Magnetization steps of spins 1/2 on a polyhedron of 10 triangles and 3 quadrilaterals

All 10 sites have spin s = 1/2. H = Σ J Sᵢ·Sⱼ over 21 bonds:
J = 1 on the path 1–2–…–10, 1–4, 1–5, 2–4, 2–5, 2–6, 3–7, 3–8, 4–10, 5–10, 6–9, 7–9, 8–10
Bound the lowest energy E(S) of each total spin. With M the total Sᶻ, which M are provably the ground state's in H − hM?

Bounds on E(S) are rounded outwards (lower ones down, upper ones up), and the largest ε is rounded up. Gaps, steps and percentages come from the printed numbers.

The polarized state has E(5) = 21×0.25 = 5.25. A magnon Σ uᵢS⁻ᵢ lowers this by ε if εuᵢ = Σⱼ J sⱼ(uᵢ − uⱼ). Here Σⱼ J sⱼ is 1.5 on {1}, 2.5 on {2,4,5} and 2 on {3,6…10}, which leads to ε(ε − 2)(ε² − 4ε + 5/2)(ε³ − (15/2)ε² + 18ε − 109/8)² = 0. The largest ε is the top root of ε³ − (15/2)ε² + 18ε − 109/8, just under 3.2661 (2-fold). Magnons are bosons whose hard cores and SᶻSᶻ repulsion (J > 0) only raise the energy, so E(5 − k) ≥ 5.25 − 3.2661k, and ε is the saturation field.

For S = 3, split H − 3M into solvable pieces, whose minima add up to a lower bound. S(A) sums the spins on the sites A, and a ⊗ b → c gives the sizes of two spins and of their sum. M′ is a piece's own M:
  (1/3) S₁·S₂ − (1/3)M′ is least at 1/2 ⊗ 1/2 → 0: (1/3)×(−3/4) − (1/3)×0 = −1/4; likewise S₁·S₄ and S₁·S₅
  (5/27) S₂·S(1,3) − (5/18)M′ is least at 1/2 ⊗ 1 → 1/2: (5/27)×(−1) − (5/18)×(1/2) = −35/108; likewise S₂·S(1,6), S₄·S(1,3), S₄·S(1,10), S₅·S(1,6) and S₅·S(1,10)
  (7/18) S(2,3,4)² − (49/54)M′ is least at spin 1/2: (7/18)×(3/4) − (49/54)×(1/2) = −35/216; likewise S(2,5,6)² and S(4,5,10)²
  (1/2) S(3,7,8)² − (3/2)M′ is least at spin 1/2: (1/2)×(3/4) − (3/2)×(1/2) = −3/8; likewise S(6,7,9)² and S(8,9,10)²
  (1/9) S(1,2,4,5)² − (2/9)M′ is least at spin 0: (1/9)×0 − (2/9)×0 = 0
  (1/27) S(1,3)·S(2,4) − (1/27)M′ is least at 1 ⊗ 1 → 0: (1/27)×(−2) − (1/27)×0 = −2/27; likewise S(1,6)·S(2,5) and S(1,10)·S(4,5)
Bonds in several pieces get their full J: 1/3 + 2/9 + 2×5/27 + 2×1/27 = 1 on 1–2; 7/9 + 5/27 + 1/27 = 1 on 2–3; 7/9 + 2/9 = 1 on 2–4 (and bonds equivalent by symmetry). The pieces' fields total 3×1/3 + 6×5/18 + 2/9 + 3×1/27 = 3 on 1; 2×49/54 + 1/3 + 2×5/18 + 2/9 + 2×1/27 = 3 on 2, 4, 5; 3/2 + 49/54 + 2×5/18 + 1/27 = 3 on 3, 6, 10; 2×3/2 = 3 on 7, 8, 9. Subtract the squares' s(s+1) terms, 19/3. The sum is −3×1/4 − 6×35/108 − 3×35/216 − 3×3/8 − 3×2/27 − 19/3 = −391/36, so at M = S, E(S) ≥ −391/36 + 3S.

A moment bound minimizes ⟨H⟩ requiring only ⟨O†O⟩ ≥ 0 for spin polynomials O of a given degree (at degree 3, scalars and vectors on connected sites), and that S² acts as S(S+1) in the moments used. From degree 2 it also uses two facts about a sector's lowest state: ⟨[H, Sᵢ·Sⱼ×Sₖ]⟩ = 0, and ⟨[O, [H, O]]⟩ ≥ 0 for O = Σ c Sᵢ·Sⱼ. At S = 3 the sizes are 12 (<0.1 s), 132 (0.1 s) and 640 (0.6 s) moments. Certified bounds on E(S), with the pieces retuned for each S:
S | multiplets | magnons ≥ | pieces ≥ | degree 1 ≥ | degree 2 ≥ | degree 3 ≥ | trial ≤
4 | 9 | 1.983 | 1.611 | −1.678 | 1.828 | 1.983 | 1.984
3 | 35 | −1.283 | −1.862 | −4.146 | −1.095 | −1.010 | −1.008
2 | 75 | −4.549 | −4.862 | −5.986 | −3.162 | −3.058 | −2.982
1 | 90 | −7.815 | −5.750 | −7.204 | −4.466 | −4.333 | −4.264
0 | 42 | −11.081 | −5.750 | −7.802 | −4.966 | −4.831 | −4.817

Relative to the spectrum's width, about 5.25 + 4.817 = 10.067, the worst gaps to the trial energies are 62% for magnons (at S = 0), 19% for pieces (at S = 2), 36% for degree 1 (at S = 4), 2.0% for degree 2 (at S = 1) and 0.75% for degree 3 (at S = 2).

M = S is lowest wherever its trial energy − hS is below the lower bound − hS′ of every other spin S′. That proves these steps below saturation:
  M = 0 between h = 0 and −4.333 + 4.817 = 0.484
  M = 1 between h = −4.264 + 4.831 = 0.567 and −3.058 + 4.264 = 1.206
  M = 2 between h = −2.982 + 4.333 = 1.351 and −1.01 + 2.982 = 1.972
  M = 3 between h = −1.008 + 3.058 = 2.05 and 1.983 + 1.008 = 2.991
  M = 4 between h = 1.984 + 1.01 = 2.994 and 5.25 − 1.984 = 3.266
The widest of these, at 3/5 of the full M, spans 29% of the saturation field.